Proving Temple's hypothesis for ¹A′, ³A′ and ³A″ in LiHeH⁴⁺ (isosceles triangle with apex angle 30°, R = 1.25 bohr)

Two electrons move in the continuum around fixed nuclei: Li and He are each a distance R from H, at an angle of 30°, where R = 1.25. In atomic units Ĥ = h₁ + h₂ + 1/r₁₂, with h = −∇²/2 − 3/r_Li − 1/r_H − 2/r_He. Energies omit the nuclear repulsion, 6/0.647 + 2/1.25 + 3/1.25 ≈ 13.27. The point group is Cs, with Li at (0.34, 0, 0), H at (−0.65, −0.77, 0) and He at (−0.18, 0.39, 0). In each of the sectors ¹A′ (totally symmetric), ³A′ and ³A″ (transforming like z), the levels are E₀ ≤ E₁ ≤ …, with each multiplet counted once. How much repulsion must a bound on E₁ keep for Temple's inequality to bound E₀?

Bounds are rounded outwards (lower ones and ρ down, upper ones up). Gaps and widths come from the printed numbers, and the gaps are rounded up.

For a normalized ψ of K symmetrized correlated Gaussians, λ = ⟨Ĥ⟩ is an upper bound and r = (Ĥ − λ)ψ is the residual. If λ < ρ ≤ E₁, then (Ĥ − E₀)(Ĥ − ρ) ≥ 0, which gives Temple's E₀ ≥ λ − ‖r‖²/(ρ − λ). Even with half its kinetic energy, h is certified to stay above −13.5. So with T the electrons' kinetic energy and any s > 0, Ĥ + c ≥ (T + s)/2 for c = 27 + s/2. Dividing the product by Ĥ + c discounts the residual's short wavelengths, and gives the weighted bound E₀ ≥ λ − μ(ρ + c)/(ρ − λ) for a certified μ ≥ 2⟨r|(T + s)⁻¹|r⟩. Both norms are rounded up far enough to cover the rounding of λ.

The states of h below −1.4 are counted by the eigenvalues above 1 of its Birman–Schwinger kernel. Expanding that in 1518 Sturmians, with a bound on the rest, shows that eigenvalue number 15 is at most 0.925, so there are only 14: 10×a′ + 4×a″. Gaussian orbitals |i⟩ approximate those, and 7×a′ + 3×a″ more, marked °, allow for correlation. Bounds on their residuals prove h ≥ Σ eᵢ|i⟩⟨i| − 1.4(1 − P), where P projects on all 24. These are the main ones used below, with their radius about the centre of charge, their mean inverse distance from each kind of centre (which shows where they sit) and their e:

orbital | √⟨r²⟩ | ⟨1/r_Li⟩ | ⟨1/r_H⟩ | ⟨1/r_He⟩ | e
1a′ | 0.572 | 2.93 | 0.83 | 1.96 | −8.638
2a′ | 0.902 | 1.63 | 0.79 | 1.89 | −4.646
3a′ | 1.13 | 1.04 | 1.42 | 1.03 | −3.971
1a″ | 1.18 | 1.09 | 0.72 | 1.03 | −3.498
4a′ | 1.6 | 0.98 | 0.57 | 0.85 | −3.012
6a′ | 1.9 | 0.66 | 0.70 | 0.74 | −2.100
2a″ | 2.0 | 0.62 | 0.64 | 0.60 | −1.938
3a″ | 2.0 | 0.62 | 0.52 | 0.63 | −1.901
9a′ | 2.5 | 0.54 | 0.59 | 0.53 | −1.817
4a″ | 2.6 | 0.54 | 0.42 | 0.52 | −1.696
11a′° | 1.9 | 1.24 | 0.65 | 1.50 | −0.882
5a″° | 1.6 | 1.04 | 0.83 | 0.97 | −0.636
14a′° | 1.8 | 1.29 | 0.93 | 1.06 | −0.535
16a′° | 1.8 | 1.76 | 0.66 | 1.47 | −0.055
17a′° | 0.92 | 3.10 | 0.95 | 1.88 | 2.452

Without repulsion a configuration has its bare energy, the sum of its e. A state with an electron outside P is only known to lie above −8.638 − 1.4 = −10.038, a ceiling on every bound from these orbitals. Bazley's projection restores part of the repulsion: by Cauchy–Schwarz, 1/r₁₂ is at least the operator that is (Q r₁₂ Q)⁻¹ on a set Q of configurations and 0 elsewhere, so that replacement lowers every level. A bound is set either by an eigenvalue of the matrix inside Q or by something left outside. Q starts from the lowest two configurations. Each later step adds the lowest one outside if that holds the bound down, and otherwise the one that gains most at that step. The first few give a certificate: with their bare energies D on a diagonal and a rounded matrix M ≥ Q r₁₂ Q, completing squares in D + M⁻¹ − x leaves as many negative ones as there are eigenvalues below x. That is done with the exact M⁻¹ and shown rounded, without terms under 0.0005, and rounding M and x can leave it a little below the table's row for the same configurations. The conclusions use each table's last row, and not these short certificates. Each table also shows how far below λ the two bounds on E₀ fall with that ρ, rounded up.

¹A′ has 17·18/2 (a′⊗a′) + 7·8/2 (a″⊗a″) = 181 configurations. With K = 256 (38 s), λ = −15.4459535, ‖r‖² = 0.429, s = 5, c = 29.5 and μ = 6.25×10⁻⁶.

added to Q | its bare energy | ρ set by | ρ | ρ − λ | Temple gap | weighted gap
nothing |  | 1a′ 2a′ | −13.284 | 2.1619535 | 0.199 | 0.0000469
(1a′)² | −8.638 − 8.638 = −17.276 | 1a′ 2a′ | −13.284 | 2.1619535 | 0.199 | 0.0000469
1a′ 2a′ | −8.638 − 4.646 = −13.284 | 1a′ 3a′ | −12.609 | 2.8369535 | 0.152 | 0.0000373
1a′ 3a′ | −8.638 − 3.971 = −12.609 | Q's matrix | −12.091 | 3.3549535 | 0.128 | 0.0000325
1a′ 17a′° | −8.638 + 2.452 = −6.186 | Q's matrix | −12.072 | 3.3739535 | 0.128 | 0.0000323
1a′ 6a′ | −8.638 − 2.100 = −10.738 | Q's matrix | −12.049 | 3.3969535 | 0.127 | 0.0000322
1a′ 11a′° | −8.638 − 0.882 = −9.520 | Q's matrix | −12.021 | 3.4249535 | 0.126 | 0.0000319
all 181 |  | Q's matrix | −11.886 | 3.5599535 | 0.121 | 0.0000310

Dropping the repulsion already gives ρ > λ. For the first three, with x = −12.092:

rows of M | rows of M⁻¹, to four decimals | diagonal of D + M⁻¹ − x
0.685  −0.078  −0.069 | 1.4831  0.1317  0.0823 | −3.7009
−0.078  0.849  0.047 | 0.1317  1.1922  −0.0402 | 0.0002
−0.069  0.047  1.168 | 0.0823  −0.0402  0.8626 | 0.3456

The quadratic form is about −3.701(v₁ − 0.036v₂ − 0.022v₃)² + 0.347(v₃ − 0.107v₂)² + 0.0009v₂². Outside Q nothing is below 1a′ 4a′ at −11.650, so E₁ ≥ −12.092, against the table's −12.091.

³A′ has 17·16/2 (a′⊗a′) + 7·6/2 (a″⊗a″) = 157 configurations. With K = 256 (36 s), λ = −12.24049, ‖r‖² = 0.526, s = 5, c = 29.5 and μ = 3.18×10⁻⁵.

added to Q | its bare energy | ρ set by | ρ | ρ − λ | Temple gap | weighted gap
nothing |  | 1a′ 3a′ | −12.609 | −0.36851 | no bound | no bound
1a′ 2a′ | −8.638 − 4.646 = −13.284 | Q's matrix | −12.363 | −0.12251 | no bound | no bound
1a′ 3a′ | −8.638 − 3.971 = −12.609 | Q's matrix | −11.828 | 0.41249 | 1.28 | 0.00137
1a′ 9a′ | −8.638 − 1.817 = −10.455 | Q's matrix | −11.814 | 0.42649 | 1.24 | 0.00132
1a′ 14a′° | −8.638 − 0.535 = −9.173 | Q's matrix | −11.798 | 0.44249 | 1.19 | 0.00128
3a′ 4a′ | −3.971 − 3.012 = −6.983 | Q's matrix | −11.789 | 0.45149 | 1.17 | 0.00125
3a′ 16a′° | −3.971 − 0.055 = −4.026 | Q's matrix | −11.786 | 0.45449 | 1.16 | 0.00124
all 157 |  | Q's matrix | −11.747 | 0.49349 | 1.07 | 0.00115

In this order it takes two configurations to lift ρ above λ. For the first three, with x = −11.815:

rows of M | rows of M⁻¹, to four decimals | diagonal of D + M⁻¹ − x
1.086  −0.032  −0.008 | 0.9216  0.0242  0.0057 | −0.5474
−0.032  1.284  −0.268 | 0.0242  0.7978  0.0883 | 0.0038
−0.008  −0.268  2.425 | 0.0057  0.0883  0.4221 | 1.7821

The quadratic form is about 1.782(v₃ + 0.003v₁ + 0.050v₂)² − 0.547(v₁ − 0.044v₂)² + 0.0005v₂². Outside Q nothing is below 1a′ 4a′ at −11.650, so E₁ ≥ −11.815, against the table's −11.814.

³A″ has 17·7 (a′⊗a″) = 119 configurations. With K = 256 (63 s), λ = −11.235784, ‖r‖² = 0.394, s = 5, c = 29.5 and μ = 3.04×10⁻⁵.

added to Q | its bare energy | ρ set by | ρ | ρ − λ | Temple gap | weighted gap
nothing |  | 1a′ 2a″ | −10.576 | 0.659784 | 0.598 | 0.000872
1a′ 1a″ | −8.638 − 3.498 = −12.136 | 1a′ 2a″ | −10.576 | 0.659784 | 0.598 | 0.000872
1a′ 2a″ | −8.638 − 1.938 = −10.576 | 1a′ 3a″ | −10.539 | 0.696784 | 0.566 | 0.000828
1a′ 3a″ | −8.638 − 1.901 = −10.539 | 1a′ 4a″ | −10.334 | 0.901784 | 0.437 | 0.000647
1a′ 4a″ | −8.638 − 1.696 = −10.334 | Q's matrix | −10.062 | 1.173784 | 0.336 | 0.000504
1a′ 5a″° | −8.638 − 0.636 = −9.274 | ceiling | −10.038 | 1.197784 | 0.329 | 0.000494

Dropping the repulsion already gives ρ > λ. For the first three, with x = −10.062:

rows of M | rows of M⁻¹, to four decimals | diagonal of D + M⁻¹ − x
1.253  −0.112  −0.013 | 0.8022  0.0459  0.0056 | −1.2718
−0.112  1.958  −0.008 | 0.0459  0.5134  0.0024 | −0.0006
−0.013  −0.008  1.925 | 0.0056  0.0024  0.5195 | 0.0425

The quadratic form is about −1.272(v₁ − 0.036v₂ − 0.004v₃)² + 0.0426(v₃ + 0.062v₂)² + 0.0009v₂². Outside Q nothing is below 1a′ 4a″ at −10.334, so E₁ ≥ −10.334.

Below, E₀ is enclosed by λ and the smallest gap. Separate Ritz calculations bound E₁ from above. The width of E₀'s enclosure is given relative to the ionization energy (the ion's ground energy, from a separate trial function, less this level's upper bound: −8.637 + 15.445 = 6.808 for ¹A′, −8.637 + 12.240 = 3.603 for ³A′, −8.637 + 11.235 = 2.598 for ³A″).

sector | leading configurations of E₀ → E₁ (uncertified) | E₀ | width | E₁ | E₁ − E₀
¹A′ | (1a′)² (98%) → 1a′ 2a′ (91%) | [−15.4459845, −15.4459535] | 0.00046% | [−11.886, −11.798] | [3.559, 3.648]
³A′ | 1a′ 2a′ (98%) → 1a′ 3a′ (98%) | [−12.24164, −12.24049] | 0.032% | [−11.747, −11.729] | [0.493, 0.513]
³A″ | 1a′ 1a″ (98%) → not identified | [−11.236278, −11.235784] | 0.019% | [−10.038, −9.986] | [1.197, 1.251]

The second Ritz value of ψ's Gaussians, −11.783 in ¹A′, −11.703 in ³A′ and −9.913 in ³A″, is above E₁ and would be a false ρ. The lowest triplet is ³A′, as the same methods give ³A″ ≥ −11.236278.